Choosing operators to bound an observable: 4 electrons in 4 orbitals of dioxirane with its C–H4 and C–H5 bonds stretched to 2.60 Å

Dioxirane (CH₂O₂, SMILES C1OO1, with its heavy atoms numbered from the left), with its C–H4 and C–H5 bonds stretched from 1.09 to 2.60 Å. We keep 4 electrons in 4 localized RHF/cc-pVDZ orbitals, and freeze the other 20. Filled in the mean field: 1 = sp(C), 2 = s(H4) − s(H5). Empty: 3 = p(C), 4 = s(H4) + s(H5).

Let a_p and b_p remove an up and a down electron from orbital p, and E_pq = a_p†a_q + b_p†b_q. Then H = Σ h_pq E_pq + ½ Σ (pq|rs) (E_pq E_rs − δ_qr E_ps) is defined by these rounded integrals, with h_pq = h_qp and (pq|rs) = (qp|rs) = (rs|pq). Any others are set to zero. That can drop small repulsion integrals. With that and the rounding, this H is only a model of the active space. Energies are in millihartree.
h11 = −1680, h22 = −1107, h33 = −1259, h44 = −1085, h14 = 122, h23 = 108
(11|11) = 591, (11|22) = 255, (11|33) = 499, (11|44) = 262, (22|22) = 317, (22|33) = 247, (22|44) = 341, (33|33) = 529, (33|44) = 250, (44|44) = 379
(12|12) = 29, (13|13) = 76, (14|14) = 42, (23|23) = 41, (24|24) = 195, (34|34) = 36
(11|14) = −107, (11|23) = −82, (22|14) = 21, (22|23) = 28, (33|14) = −81, (33|23) = −86, (44|14) = 26, (44|23) = 41
(12|13) = −28, (12|24) = 58, (12|34) = 29, (13|34) = −20, (14|23) = 35, (24|34) = 76

E₀ is the lowest energy of this finite-basis H for 4 electrons with total spin 0. ⟨H⟩ is linear in the moments γ_pq = ⟨E_pq⟩ and Γ(pq|rs) = ⟨E_pq E_rs⟩ − δ_qr γ_ps, the spin-free one- and two-electron reduced density matrices (RDMs). As H is real, we can take the state to be real, with γ_pq = γ_qp and Γ(pq|rs) = Γ(rs|pq) = Γ(qp|sr). Minimizing ⟨H⟩ over all values of the moments that meet a chosen set of necessary conditions is a semidefinite program, and gives a lower bound (the variational 2-RDM method, or bootstrap).

Our operators are the excitations E_pq, the triplet excitations M_pq = √6 b_p†a_q, the singlet pairs S_pq = b_q a_p + b_p a_q, the triplet pairs T_pq = √6 a_q a_p, the hole pairs S† and T†, and c_p = √2 a_p and c†. The square roots only clear fractions. Averaging a state over all directions of its spin leaves γ and Γ unchanged, so we always do so, for trial states too. Then γ and Γ determine the averages of our operators' products. Normal ordering gives
⟨E_pq†E_rs⟩ = δ_pr γ_qs + Γ(qp|rs)
⟨M_pq†M_rs⟩ = 3δ_pr γ_qs − Γ(qp|rs) − 2Γ(qs|rp)
⟨S_pq†S_rs⟩ = Γ(pr|qs) + Γ(ps|qr)
⟨T_pq†T_rs⟩ = Γ(pr|qs) − Γ(ps|qr)
For holes, add 2δ_pq w_rs + 2δ_rs w_pq − δ_ps w_rq − δ_rq w_ps to each Γ(pq|rs), where w = δ − γ.

The N-representability conditions that we impose are:
- Sum rules, two for the number of electrons and one for the total spin: Σ γ_pp = 4, Σ_r Γ(pq|rr) = 3γ_pq and Σ_r Γ(pr|rq) = 0.
- Box bounds: 0 ≤ γ_pp ≤ 2, 0 ≤ Γ(pp|qq) ≤ 4, and any other γ is within ±1 and Γ within ±2.
- ⟨A†A⟩ ≥ 0 for each single operator A above.
- The square O†O has ⟨O†O⟩ ≥ 0 for every real combination O of the operators in a chosen basis, so that their moment matrix ⟨A†B⟩ is positive semidefinite. It has a block for each type of operator, and the constant 1 counts as type E. Complete blocks give the P (S, T), Q (S†, T†) and G (E, M) conditions.

This H is small enough to diagonalize, so we do that first. To make a trial state, we take the main kets of the exact lowest state, and optimize and round their amplitudes. This trial state, which we don't normalize, gives an upper bound. In its kets, pq creates the singlet pair a_p†b_q† + a_q†b_p†, and pp creates a_p†b_p†.
ψ = 50|11 22⟩ − 41|11 44⟩ + 6|11 23⟩ − 6|22 33⟩ − 5|14 23⟩ + 5|33 44⟩ − 4|14 22⟩ − 2|13 24⟩
Its energy is U ≈ −3885.329, and its correlation energy, counted from its first ket, is 181. The orbitals hold 1.95, 1.19, 0.06 and 0.80 electrons. By the gap we mean U minus the lower bound, and by a gain or loss a rise or fall of the lower bound. We also solve with complete blocks beforehand, and use that bound and E₀ to judge our progress and decide when to stop.

We want to bound X = γ33 in the lowest state with this number and spin. It is the number of electrons in orbital 3, and is 0.061 in ψ. That lowest state has ⟨H⟩ ≤ U, so we add that to the conditions, and find the least and the greatest X that they allow. We start from 41 operators, add 5 by a greedy search for the energy's bound, and drop 18 that add little to it. That gives this basis:
Block E: 1, E13, E22, E24, E31, E42, E44
Block S: all but S12, S13, S24 and S34
Block S†: all but S14† and S23†
Block T: T13, T24, T34
Block c: c2, c3
Block c†: c1†, c4†

We first find the interval that complete blocks allow, so that we can stop if ours gets nearly as narrow. At each step we look for single operators or groups of up to three that would rule out the solution at either end, and shortlist them by cheap estimates that use ψ. We try each candidate by solving for both ends again, and keep the one that narrows the interval most per operator. Those that we show or work through are picked afterwards: the winner, the best for each end and for the energy, and a sample that favours the better ones. We give each with the lowest eigenvalue that its block would have at each end's solution, and with what it would gain for the energy's own lower bound. The ends are rounded outwards, and their rises and falls follow from the rounded ends. Choices are made before rounding, and ties or very near ties are broken arbitrarily. Gains, losses and computed bounds follow from the rounded gaps, so a very small gain or loss shows as zero. Moments, matrix entries, weights and other diagnostics are each rounded from unrounded values, so they can disagree in the last digits, or show as zero when small. Numbers are computed in floating point unless they are called proved. Proved bounds are also rounded outwards, and the proof rounds U up. By the minimizer we mean the optimal moments, taken near their analytic centre if they aren't unique.

Step 1. Now 0.000 ≤ X ≤ 1.309, and the gap is 144.2. We try 21 candidates, and show 10.
The solution with the greatest X has Γ(14|22) = −2 (−0.20 in ψ; coefficient 42 in ⟨H⟩, counting every term with this moment). For A = E22, B = E14, C = E41 and D = E33,
⟨A†A⟩ = γ22 + Γ(22|22) = 1.04
⟨A†B⟩ = Γ(14|22) = −2, ⟨B†B⟩ = γ44 + Γ(14|41) = 1.15
⟨A†C⟩ = Γ(14|22) = −2, ⟨B†C⟩ = Γ(14|14) = −0.39, ⟨C†C⟩ = γ11 + Γ(14|41) = 1.56
⟨A†D⟩ = Γ(22|33) = 0.74, ⟨B†D⟩ = Γ(14|33) = 0.79, ⟨C†D⟩ = Γ(14|33) = 0.79, ⟨D†D⟩ = γ33 + Γ(33|33) = 2.21
So O = A + 0.8B + 0.7C − 0.4D has ⟨O†O⟩ = −5.1, against 2.4 in ψ.
add | eigenvalue at the least X | at the greatest | rise of the least X | fall of the greatest | gain for the energy
E11, E14, E41 | −1.0 | −2.3 | 0.000 | 0.236 | 54.4
E14 | −0.16 | −1.0 | 0.000 | 0.226 | 51.1
E14, E33, E41 | −0.45 | −2.5 | 0.000 | 0.236 | 54.4
E14, E41 | −0.44 | −2.0 | 0.000 | 0.236 | 52.2
E32 | 0 | −0.23 | 0.000 | 0.056 | 1.9
E33 | 0 | −0.0053 | 0.000 | 0.004 | 0.7
E41 | −0.15 | −1.0 | 0.000 | 0.131 | 30.5
S14† | −1.4 | −1.2 | 0.001 | 0.060 | 27.0
S23† | 0.019 | −0.44 | 0.000 | 0.023 | 8.3
T13†, T34† | 0.36 | −2.2 | 0.000 | 0.085 | 9.7
We keep E14, which moves an electron from s(H4) + s(H5) to sp(C).

Step 2. Now 0.000 ≤ X ≤ 1.083, and the gap is 93.1. We try 20 candidates, and show 5.
The solution with the greatest X has Γ(13|24) = 0.73 (0.02 in ψ; coefficient 0 in ⟨H⟩), Γ(24|34) = −0.54 (−0.11 in ψ; coefficient 152 in ⟨H⟩), Γ(13|43) = 0.41 (0.01 in ψ; coefficient −40 in ⟨H⟩), γ11 = 1.37, γ33 = 1.08, γ44 = 0.67, Γ(13|31) = −0.41, Γ(24|42) = −0.08 and Γ(34|43) = −0.67. For O = E24 + 0.9 E43 − 0.8 E31,
⟨O†O⟩ = [γ44 + Γ(24|42)] + 0.81[γ33 + Γ(34|43)] + 0.64[γ11 + Γ(13|31)] + 1.8Γ(24|34) − 1.6Γ(13|24) − 1.44Γ(13|43) = 0.59 + 0.33 + 0.61 − 0.97 − 1.17 − 0.59 = −1.20, against 1.8 in ψ.
add | at the least | at the greatest | rise | fall | energy
E12 | −0.036 | −0.74 | 0.000 | 0.151 | 6.9
E23 | −0.053 | −0.14 | 0.000 | 0.181 | 17.1
E43 | −0.18 | −0.65 | 0.000 | 0.208 | 31.2
M12, M31, M34 | 0.26 | −1.3 | 0.000 | 0.050 | 4.9
S14† | −0.86 | −0.31 | 0.001 | 0.019 | 5.6
We keep E43, which moves an electron from p(C) to s(H4) + s(H5).

Step 3. Now 0.000 ≤ X ≤ 0.875, and the gap is 61.9. We try 19 candidates, and show 8.
The solution with the greatest X has Γ(13|24) = 0.720 (0.02 in ψ; coefficient 0 in ⟨H⟩), Γ(34|43) = −0.545 (−0.01 in ψ; coefficient 36 in ⟨H⟩), γ22 = 1.12, γ33 = 0.875, γ44 = 0.638, Γ(13|31) = −0.276, Γ(13|43) = 0.105, Γ(24|34) = −0.043 and Γ(24|42) = −0.12. For O = E13 − E34 − 0.7 E42,
⟨O†O⟩ = [γ33 + Γ(13|31)] + [γ44 + Γ(34|43)] + 0.49[γ22 + Γ(24|42)] − 2Γ(13|43) − 1.4Γ(13|24) + 1.4Γ(24|34) = 0.599 + 0.093 + 0.490 − 0.210 − 1.008 − 0.060 = −0.096, against 1.2 in ψ.
add | at the least | at the greatest | rise | fall | energy
E11, E23 | −0.0075 | −0.64 | 0.000 | 0.275 | 15.0
E11, E23, E41 | −0.15 | −0.93 | 0.002 | 0.338 | 25.0
E23 | −0.0041 | −0.19 | 0.000 | 0.214 | 10.3
E23, E41 | −0.14 | −0.39 | 0.002 | 0.319 | 22.3
E34 | 0 | −0.10 | 0.000 | 0.007 | 1.6
M13, M42 | −0.19 | 1.1 | 0.000 | 0.000 | 0.5
S12, S34 | −0.12 | 0 | 0.000 | 0.000 | 1.2
S14† | −0.43 | −0.65 | 0.007 | 0.056 | 27.3
We keep E23, which moves an electron from p(C) to s(H4) − s(H5).

Step 4. Now 0.000 ≤ X ≤ 0.661, and the gap is 51.6. We try 18 candidates, and show 10.
The solution with the greatest X has Γ(11|14) = 0.22 (−0.11 in ψ; coefficient −214 in ⟨H⟩), Γ(11|11) = 1.41 (1.92 in ψ), Γ(11|44) = 0.85 (1.55 in ψ), γ11 = 1.65, γ14 = −0.30, γ44 = 0.66 and Γ(14|41) = −0.49. For O = S14† − 0.9 S11†,
⟨O†O⟩ = [2 − γ11 − γ44 + Γ(11|44) + Γ(14|41)] + 0.81[4 − 4γ11 + 2Γ(11|11)] − 1.8[2Γ(11|14) − 2γ14] = 0.05 + 0.18 − 1.87 = −1.64, against 0.10 in ψ.
add | at the least | at the greatest | rise | fall | energy
E11, E32 | −0.088 | −0.70 | 0.000 | 0.190 | 16.6
E11, E32, E41 | −0.15 | −1.0 | 0.002 | 0.213 | 19.3
E11, E41 | −0.14 | −0.72 | 0.002 | 0.124 | 14.7
E32 | −0.063 | −0.38 | 0.000 | 0.169 | 10.1
E41 | −0.13 | −0.28 | 0.002 | 0.105 | 12.0
M11, M14 | −0.0063 | −0.81 | 0.000 | 0.018 | 3.2
M13, M42 | −0.18 | 0.32 | 0.001 | 0.000 | 0.7
S12, S34 | −0.12 | 0 | 0.002 | 0.000 | 1.2
S14† | −0.43 | −1.0 | 0.007 | 0.086 | 18.2
T12 | −0.046 | −0.42 | 0.001 | 0.020 | 5.5
We keep E32, which moves an electron from s(H4) − s(H5) to p(C).

Step 5. Now 0.000 ≤ X ≤ 0.492, and the gap is 41.5. We try 17 candidates, and show 6.
The solution with the greatest X has Γ(23|44) = −0.34 (0.01 in ψ; coefficient 82 in ⟨H⟩) and Γ(24|43) = −0.13 (0.00 in ψ; coefficient 152 in ⟨H⟩). For A = S24, B = S34 and C = S13,
⟨A†A⟩ = Γ(22|44) + Γ(24|42) = 0.01
⟨A†B⟩ = Γ(23|44) + Γ(24|43) = −0.47, ⟨B†B⟩ = Γ(33|44) + Γ(34|43) = 0.25
⟨A†C⟩ = Γ(12|34) + Γ(14|32) = −0.12, ⟨B†C⟩ = Γ(13|34) + Γ(14|33) = −0.19, ⟨C†C⟩ = Γ(11|33) + Γ(13|31) = 0.35
So O = A + 0.8B + 0.4C has ⟨O†O⟩ = −0.74, against 0.031 in ψ.
add | at the least | at the greatest | rise | fall | energy
E41 | −0.044 | −0.086 | 0.002 | 0.033 | 5.1
M12, M24, M42 | −0.54 | −0.22 | 0.002 | 0.005 | 1.3
M13, M21 | −0.0012 | −1.2 | 0.000 | 0.048 | 3.4
S13, S24, S34 | −0.0072 | −0.42 | 0.001 | 0.138 | 14.7
S14† | −0.41 | −0.58 | 0.010 | 0.042 | 15.0
S23† | −0.0033 | −1.0 | 0.000 | 0.109 | 10.1
We keep S23†, which puts a singlet pair into s(H4) − s(H5) and p(C).

Step 6. Now 0.000 ≤ X ≤ 0.383, and the gap is 31.4. We try 15 candidates, and show 7.
The solution with the least X has Γ(12|42) = −0.25 (−0.07 in ψ; coefficient 116 in ⟨H⟩) and Γ(14|22) = 0.01 (−0.20 in ψ; coefficient 42 in ⟨H⟩). For A = M12, B = M24 and C = M42,
⟨A†A⟩ = 3γ22 − 2Γ(11|22) − Γ(12|21) = 0.04
⟨A†B⟩ = −3Γ(12|42) = 0.76, ⟨B†B⟩ = 3γ44 − 2Γ(22|44) − Γ(24|42) = 2.12
⟨A†C⟩ = −Γ(12|24) − 2Γ(14|22) = −0.02, ⟨B†C⟩ = −3Γ(24|24) = 2.65, ⟨C†C⟩ = 3γ22 − 2Γ(22|44) − Γ(24|42) = 3.75
So O = A − 0.8B + 0.5C has ⟨O†O⟩ = −1.0, against 0.15 in ψ.
add | at the least | at the greatest | rise | fall | energy
E11 | −0.00038 | −0.20 | 0.000 | 0.063 | 3.9
E11, E41 | −0.045 | −0.44 | 0.002 | 0.072 | 5.7
E34 | −0.00011 | −0.084 | 0.000 | 0.012 | 0.6
M12, M24, M42 | −0.54 | −0.20 | 0.003 | 0.002 | 0.7
S13, S24, S34 | −0.0084 | −0.34 | 0.001 | 0.087 | 11.6
S14† | −0.40 | −1.0 | 0.012 | 0.108 | 16.3
T12 | −0.014 | −0.042 | 0.001 | 0.002 | 0.6
We keep S14†, which puts a singlet pair into sp(C) and s(H4) + s(H5).

Step 7. Now 0.012 ≤ X ≤ 0.275, and the gap is 15.14. We try 15 candidates, and show 7.
The solution with the least X has Γ(23|44) = −0.03 (0.01 in ψ; coefficient 82 in ⟨H⟩) and Γ(14|22) = −0.30 (−0.20 in ψ; coefficient 42 in ⟨H⟩). For A = S34, B = S24 and C = S12,
⟨A†A⟩ = Γ(33|44) + Γ(34|43) = 0.004
⟨A†B⟩ = Γ(23|44) + Γ(24|43) = −0.031, ⟨B†B⟩ = Γ(22|44) + Γ(24|42) = 0.03
⟨A†C⟩ = Γ(13|24) + Γ(14|23) = −0.13, ⟨B†C⟩ = Γ(12|24) + Γ(14|22) = −0.14, ⟨C†C⟩ = Γ(11|22) + Γ(12|21) = 1.19
So O = A + 0.8B + 0.2C has ⟨O†O⟩ = −0.076, against 0.0062 in ψ.
add | at the least | at the greatest | rise | fall | energy
E11, E41 | −0.027 | −0.012 | 0.007 | 0.022 | 4.44
E12, E34 | −0.025 | −0.15 | 0.004 | 0.086 | 4.39
E21 | −0.020 | −0.057 | 0.005 | 0.022 | 3.90
E21, E34 | −0.021 | −0.10 | 0.005 | 0.054 | 5.51
E41 | −0.013 | −0.0069 | 0.006 | 0.018 | 4.17
M23, M44 | −0.011 | −0.37 | 0.001 | 0.018 | 1.98
S12, S24, S34 | −0.046 | −0.32 | 0.009 | 0.099 | 8.57
We keep E12 and E34.

Step 8. Now 0.016 ≤ X ≤ 0.189, and the gap is 10.75. We try 11 candidates, and show 9.
The solution with the greatest X has Γ(23|44) = −0.11 (0.01 in ψ; coefficient 82 in ⟨H⟩). For A = T34, B = T24 and C = T12,
⟨A†A⟩ = Γ(33|44) − Γ(34|43) = 0.09
⟨A†B⟩ = Γ(23|44) − Γ(24|43) = −0.037, ⟨B†B⟩ = Γ(22|44) − Γ(24|42) = 0.09
⟨A†C⟩ = Γ(13|24) − Γ(14|23) = 0.48, ⟨B†C⟩ = Γ(12|24) − Γ(14|22) = 0.36, ⟨C†C⟩ = Γ(11|22) − Γ(12|21) = 3.20
So O = A + 0.8B − 0.2C has ⟨O†O⟩ = −0.091, against 0.057 in ψ.
add | at the least | at the greatest | rise | fall | energy
E11 | −0.0023 | −0.0013 | 0.000 | 0.000 | 0.39
E11, E33, E41 | −0.023 | −0.063 | 0.005 | 0.041 | 4.54
E21 | −0.018 | −0.040 | 0.005 | 0.023 | 3.49
E33 | −0.0050 | −0.0011 | 0.000 | 0.000 | 0.39
E41 | −0.014 | −0.040 | 0.004 | 0.040 | 4.44
M22, M23, M41 | −0.051 | −0.090 | 0.004 | 0.000 | 1.54
M23, M44 | −0.018 | −0.17 | 0.001 | 0.002 | 0.70
S12, S24, S34 | −0.040 | −0.18 | 0.008 | 0.042 | 5.24
T12 | −0.024 | −0.060 | 0.002 | 0.001 | 0.63
We keep E41, which moves an electron from sp(C) to s(H4) + s(H5).

Step 9. Now 0.0207 ≤ X ≤ 0.1486, and the gap is 6.31. We try 11 candidates, and show 6.
The solution with the greatest X has Γ(22|33) = 0.216 (0.07 in ψ), Γ(22|23) = 0.202 (0.15 in ψ; coefficient 56 in ⟨H⟩), γ22 = 1.163, γ23 = 0.172, γ33 = 0.149, Γ(22|22) = 1.100, Γ(23|32) = −0.007, Γ(23|33) = 0.009 and Γ(33|33) = 0.085. For O = M23 + 0.9 M22 + 0.8 M33,
⟨O†O⟩ = [3γ33 − 2Γ(22|33) − Γ(23|32)] + 0.81[3γ22 − 3Γ(22|22)] + 0.64[3γ33 − 3Γ(33|33)] + 1.8[3γ23 − 3Γ(22|23)] − 4.8Γ(23|33) − 1.44[Γ(22|33) + 2Γ(23|32)] = 0.02 + 0.15 + 0.12 − 0.16 − 0.04 − 0.29 = −0.20, against 0.056 in ψ.
add | at the least | at the greatest | rise | fall | energy
E21 | −0.020 | −0.031 | 0.0097 | 0.0276 | 3.03
M11, M23, M44 | −0.029 | −0.089 | 0.0043 | 0.0030 | 0.60
M22, M23 | −0.039 | −0.019 | 0.0022 | 0.0001 | 0.25
M22, M23, M33 | −0.040 | −0.083 | 0.0045 | 0.0037 | 0.76
S12, S24, S34 | −0.028 | −0.079 | 0.0067 | 0.0202 | 2.09
S24, S34 | −0.0080 | −0.059 | 0.0003 | 0.0059 | 0.14
We keep E21, which moves an electron from sp(C) to s(H4) − s(H5).

Step 10. Now 0.0304 ≤ X ≤ 0.1210, and the gap is 3.28. We try 10 candidates, and show 4.
The solution with the greatest X has Γ(23|44) = −0.017 (0.014 in ψ; coefficient 82 in ⟨H⟩) and Γ(22|44) = 0.009 (0.032 in ψ). For A = T24, B = T34 and C = T12,
⟨A†A⟩ = Γ(22|44) − Γ(24|42) = 0.016
⟨A†B⟩ = Γ(23|44) − Γ(24|43) = −0.019, ⟨B†B⟩ = Γ(33|44) − Γ(34|43) = 0.11
⟨A†C⟩ = Γ(12|24) − Γ(14|22) = 0.31, ⟨B†C⟩ = Γ(13|24) − Γ(14|23) = 0.30, ⟨C†C⟩ = Γ(11|22) − Γ(12|21) = 3.36
So O = A + 0.4B − 0.1C has ⟨O†O⟩ = −0.034, against 0.030 in ψ.
add | at the least | at the greatest | rise | fall | energy
E33 | −0.0025 | −0.0037 | 0.0002 | 0.0006 | 0.05
M23, M32, M33 | −0.0091 | 0.022 | 0.0005 | 0.0000 | 0.19
S12, S24, S34 | −0.000037 | −0.019 | 0.0000 | 0.0028 | 0.00
T12 | −0.011 | −0.044 | 0.0007 | 0.0039 | 0.24
We keep T12, which takes a triplet pair from sp(C) and s(H4) − s(H5).

Step 11. Now 0.0311 ≤ X ≤ 0.1171, and the gap is 3.04. We try 10 candidates, and show 6.
The solution with the least X has γ33 = 0.031 (0.061 in ψ). For A = M13, B = M31 and C = M42,
⟨A†A⟩ = 3γ33 − 2Γ(11|33) − Γ(13|31) = 0.062
⟨A†B⟩ = −3Γ(13|13) = 0.544, ⟨B†B⟩ = 3γ11 − 2Γ(11|33) − Γ(13|31) = 5.88
⟨A†C⟩ = −Γ(13|24) − 2Γ(14|23) = 0.301, ⟨B†C⟩ = −2Γ(12|43) − Γ(13|42) = 0.17, ⟨C†C⟩ = 3γ22 − 2Γ(22|44) − Γ(24|42) = 3.58
So O = A − 0.1B − 0.1C has ⟨O†O⟩ = −0.0090, against 0.0046 in ψ.
add | at the least | at the greatest | rise | fall | energy
E11 | −0.0013 | −0.00020 | 0.0001 | 0.0001 | 0.01
M11, M44 | −0.00072 | −0.0042 | 0.0001 | 0.0000 | 0.03
M13, M31, M42 | −0.011 | −0.011 | 0.0017 | 0.0003 | 0.29
M22, M23, M32 | −0.00085 | −0.032 | 0.0001 | 0.0008 | 0.01
M22, M33 | −0.00072 | −0.0041 | 0.0001 | 0.0000 | 0.03
S12, S24, S34 | 0 | −0.012 | 0.0000 | 0.0017 | 0.00
We keep M13, M31 and M42.

Step 12. Now 0.0328 ≤ X ≤ 0.1168, and the gap is 2.753. We try 15 candidates, and show 8.
The solution with the greatest X has Γ(23|44) = −0.004 (0.014 in ψ; coefficient 82 in ⟨H⟩) and Γ(22|44) = 0.016 (0.032 in ψ). For A = S24, B = S34 and C = S12,
⟨A†A⟩ = Γ(22|44) + Γ(24|42) = 0.002
⟨A†B⟩ = Γ(23|44) + Γ(24|43) = −0.010, ⟨B†B⟩ = Γ(33|44) + Γ(34|43) = 0.060
⟨A†C⟩ = Γ(12|24) + Γ(14|22) = −0.075, ⟨B†C⟩ = Γ(13|24) + Γ(14|23) = −0.18, ⟨C†C⟩ = Γ(11|22) + Γ(12|21) = 1.12
So O = A + 0.5B + 0.1C has ⟨O†O⟩ = −0.015, against 0.0044 in ψ.
add | at the least | at the greatest | rise | fall | energy
E33 | −0.000039 | −0.00024 | 0.0001 | 0.0001 | 0.006
M12 | −0.0013 | −0.0062 | 0.0003 | 0.0005 | 0.088
M21 | −0.0045 | −0.0056 | 0.0009 | 0.0004 | 0.143
M21, M24, M34 | −0.028 | −0.013 | 0.0016 | 0.0005 | 0.310
M21, M24, M43 | −0.021 | −0.010 | 0.0018 | 0.0004 | 0.348
M24 | −0.0066 | −0.00075 | 0.0001 | 0.0000 | 0.001
S12, S24, S34 | −0.0018 | −0.013 | 0.0001 | 0.0026 | 0.035
S13, S24 | 0 | −0.0033 | 0.0000 | 0.0003 | 0.000
We keep M21, which moves an electron from sp(C) to s(H4) − s(H5) and flips its spin.

Step 13. Now 0.0337 ≤ X ≤ 0.1164, and the gap is 2.610. We try 13 candidates, and show 10.
The solution with the greatest X has Γ(23|44) = −0.004 (0.014 in ψ; coefficient 82 in ⟨H⟩) and Γ(22|44) = 0.016 (0.032 in ψ). For A = S24, B = S34 and C = S12,
⟨A†A⟩ = Γ(22|44) + Γ(24|42) = 0.002
⟨A†B⟩ = Γ(23|44) + Γ(24|43) = −0.012, ⟨B†B⟩ = Γ(33|44) + Γ(34|43) = 0.056
⟨A†C⟩ = Γ(12|24) + Γ(14|22) = −0.08, ⟨B†C⟩ = Γ(13|24) + Γ(14|23) = −0.17, ⟨C†C⟩ = Γ(11|22) + Γ(12|21) = 1.11
So O = A + 0.5B + 0.1C has ⟨O†O⟩ = −0.018, against 0.0044 in ψ.
add | at the least | at the greatest | rise | fall | energy
E33 | −0.00014 | −0.00023 | 0.0001 | 0.0002 | 0.003
M11, M23, M44 | −0.0047 | −0.0089 | 0.0003 | 0.0004 | 0.092
M11, M44 | −0.0038 | −0.0025 | 0.0002 | 0.0000 | 0.065
M12 | −0.00049 | −0.0045 | 0.0001 | 0.0004 | 0.057
M22, M23, M32 | −0.0074 | −0.038 | 0.0002 | 0.0008 | 0.044
M34 | −0.0021 | −0.00041 | 0.0004 | 0.0000 | 0.041
M43 | −0.0026 | −0.00050 | 0.0006 | 0.0000 | 0.084
S12, S13 | −0.00078 | 0 | 0.0002 | 0.0000 | 0.000
S12, S24, S34 | −0.0023 | −0.015 | 0.0001 | 0.0030 | 0.038
S13, S24, S34 | −0.0019 | −0.0077 | 0.0002 | 0.0018 | 0.015
We keep S12, S24 and S34.

We have added 18 operators. We stop here to keep the program small. A greedy search for the energy's bound, in which we allow larger groups, would have added E14, E21, E23, E32, E34, E41, E43, M12, M13, M31, M34, M42, S12, S24, S34, S14†, S23† and T12 instead.
basis | least X | greatest X | energy's gap
chosen for X | 0.033 | 0.114 | 2.572
chosen for the energy | 0.034 | 0.115 | 2.497
complete | 0.037 | 0.108 | 1.924

For a proof, we bound H + fX from below with our basis, where 1/|f| is about the multiplier of the energy condition at each end. The certificates, rounded to rational numbers and verified in exact arithmetic, prove that in every state with this number and spin:
⟨H⟩ + 180X ≥ −3879.24, so ⟨H⟩ ≤ −3885.32 gives X ≥ 0.033.
⟨H⟩ − 100X ≥ −3896.67, so ⟨H⟩ ≤ −3885.32 gives X ≤ 0.114.
So we have proved 0.033 ≤ X ≤ 0.114 in the lowest state of this H with this number and spin. The exact state from our earlier diagonalization has X ≈ 0.067.